Local energies for the transverse-field Ising model on two triangles that share a side

The bonds ⟨ij⟩ are 1–2, 1–3, 2–3, 2–4, 3–4. With Pauli matrices, H = Σ J ZᵢZⱼ − Σ h Xᵢ. Enclose the lowest eigenvalue E₀ for
  (a) J = 1; h = 4
  (b) J = −2; h = 1
  (c) J = 1; h = 2 on sites 1, 4 and 1 elsewhere

Bounds are rounded outwards (lower ones down, upper ones up). Percentages come from the rounded numbers as printed.

(a) No off-diagonal element is positive, so by Perron–Frobenius some ground state is nonnegative and has every symmetry. Up to the site permutations (1 4) and (2 3), and flipping all spins, the amplitudes (with their weights) are ψ₁ on ↑↑↑↑ (2), ψ₂ on ↓↑↑↑ (4), ψ₃ on ↑↓↑↑ (4), ψ₄ on ↓↓↑↑ (4), ψ₅ on ↓↑↑↓ (2). The weight w counts the configurations that share an amplitude. H is symmetric for the squared norm Σ wψ², and ⟨H⟩ = Σ wψ(Hψ)/Σ wψ². On the amplitudes, H acts as
  (Hψ)₁ = 5ψ₁ − 8ψ₂ − 8ψ₃
  (Hψ)₂ = −4ψ₁ + ψ₂ − 8ψ₄ − 4ψ₅
  (Hψ)₃ = −4ψ₁ − ψ₃ − 8ψ₄ − 4ψ₅
  (Hψ)₄ = −8ψ₂ − 8ψ₃ − ψ₄
  (Hψ)₅ = −8ψ₂ − 8ψ₃ − 3ψ₅
The row sums are −11, −15, −17, −17, −19, so E₀ ≥ −19 (Gershgorin).

For any positive ψ, the lowest level is a weighted average of the entry-by-entry ratios Hψ/ψ, as the overlap of ψ with that nonnegative ground state shows. So the least ratio is a lower bound (Barta), while ⟨H⟩ is an upper bound. ψ = (3, 4, 4, 4, 5) gives Hψ = (−49, −60, −68, −68, −79), with ratios of about −16.33, −15, −17, −17, −15.8. The least gives E₀ ≥ −17, and ⟨H⟩ = (−294 − 960 − 1088 − 1088 − 790)/(18 + 64 + 64 + 64 + 50) = −211/13 ≤ −16.2307.

ψ = (12, 15, 17, 17, 19) gives Hψ = (−196, −245, −277, −273, −313), with ratios of about −16.33, −16.33, −16.29, −16.06, −16.47. The least gives E₀ ≥ −313/19 ≥ −16.4737, and ⟨H⟩ = (−4704 − 14700 − 18836 − 18564 − 11894)/(288 + 900 + 1156 + 1156 + 722) ≤ −16.2714.

ψ = (56, 70, 79, 78, 90) gives Hψ = (−912, −1138, −1287, −1270, −1462), with ratios of about −16.29, −16.26, −16.29, −16.28, −16.24. The least gives E₀ ≥ −1287/79 ≥ −16.2912, and ⟨H⟩ = (−102144 − 318640 − 406692 − 396240 − 263160)/(6272 + 19600 + 24964 + 24336 + 16200) ≤ −16.2727.

Hence −16.2912 ≤ E₀ ≤ −16.2727, a gap of 0.14% of the trial energy's depth below the best unsymmetrized configuration (at −3). Numerically (uncertified) E₀ ≈ −16.2728, so the lower bound has over 99% of the slack.

(b) Now
  (Hψ)₁ = −10ψ₁ − 2ψ₂ − 2ψ₃
  (Hψ)₂ = −ψ₁ − 2ψ₂ − 2ψ₄ − ψ₅
  (Hψ)₃ = −ψ₁ + 2ψ₃ − 2ψ₄ − ψ₅
  (Hψ)₄ = −2ψ₂ − 2ψ₃ + 2ψ₄
  (Hψ)₅ = −2ψ₂ − 2ψ₃ + 6ψ₅
The row sums are −14, −6, −2, −2, 2, so E₀ ≥ −14.

ψ = (5, 1, 1, 1, 1) gives Hψ = (−54, −10, −6, −2, 2), with ratios −10.8, −10, −6, −2, 2. The least gives E₀ ≥ −54/5 = −10.8, and ⟨H⟩ = (−540 − 40 − 24 − 8 + 4)/(50 + 4 + 4 + 4 + 2) = −19/2 = −9.5.

ψ = (20, 3, 2, 1, 1) gives Hψ = (−210, −29, −19, −8, −4), with ratios of about −10.5, −9.67, −9.5, −8, −4. The least gives E₀ ≥ −21/2 = −10.5, and ⟨H⟩ = (−8400 − 348 − 152 − 32 − 8)/(800 + 36 + 16 + 4 + 2) = −1490/143 ≤ −10.4195.

ψ = (53, 7, 5, 2, 2) gives Hψ = (−554, −73, −49, −20, −12), with ratios of about −10.45, −10.43, −9.8, −10, −6. The least gives E₀ ≥ −554/53 ≥ −10.4529, and ⟨H⟩ = (−58724 − 2044 − 980 − 160 − 48)/(5618 + 196 + 100 + 16 + 8) ≤ −10.4338.

Hence −10.4529 ≤ E₀ ≤ −10.4338, a gap of 4.4% of the trial energy's depth below the best unsymmetrized configuration (at −10). Numerically E₀ ≈ −10.4364, so the lower bound has 86% of the slack.

(c) Now
  (Hψ)₁ = 5ψ₁ − 4ψ₂ − 2ψ₃
  (Hψ)₂ = −2ψ₁ + ψ₂ − 2ψ₄ − 2ψ₅
  (Hψ)₃ = −ψ₁ − ψ₃ − 4ψ₄ − ψ₅
  (Hψ)₄ = −2ψ₂ − 4ψ₃ − ψ₄
  (Hψ)₅ = −4ψ₂ − 2ψ₃ − 3ψ₅
The row sums are −1, −5, −7, −7, −9, so E₀ ≥ −9.

ψ = (1, 2, 2, 2, 3) gives Hψ = (−7, −10, −14, −14, −21), with ratios −7, −5, −7, −7, −7. The least gives E₀ ≥ −7, and ⟨H⟩ = (−14 − 80 − 112 − 112 − 126)/(2 + 16 + 16 + 16 + 18) = −111/17 ≤ −6.5294.

ψ = (3, 5, 7, 7, 9) gives Hψ = (−19, −33, −47, −45, −61), with ratios of about −6.33, −6.6, −6.71, −6.43, −6.78. The least gives E₀ ≥ −61/9 ≥ −6.7778, and ⟨H⟩ = (−114 − 660 − 1316 − 1260 − 1098)/(18 + 100 + 196 + 196 + 162) = −139/21 ≤ −6.6190.

ψ = (24, 41, 57, 55, 77) gives Hψ = (−158, −271, −378, −365, −509), with ratios of about −6.58, −6.61, −6.63, −6.64, −6.61. The least gives E₀ ≥ −73/11 ≥ −6.6364, and ⟨H⟩ = (−7584 − 44444 − 86184 − 80300 − 78386)/(1152 + 6724 + 12996 + 12100 + 11858) ≤ −6.6227.

Hence −6.6364 ≤ E₀ ≤ −6.6227, a gap of 0.38% of the trial energy's depth below the best unsymmetrized configuration (at −3). Numerically E₀ ≈ −6.6228, so the lower bound has over 99% of the slack.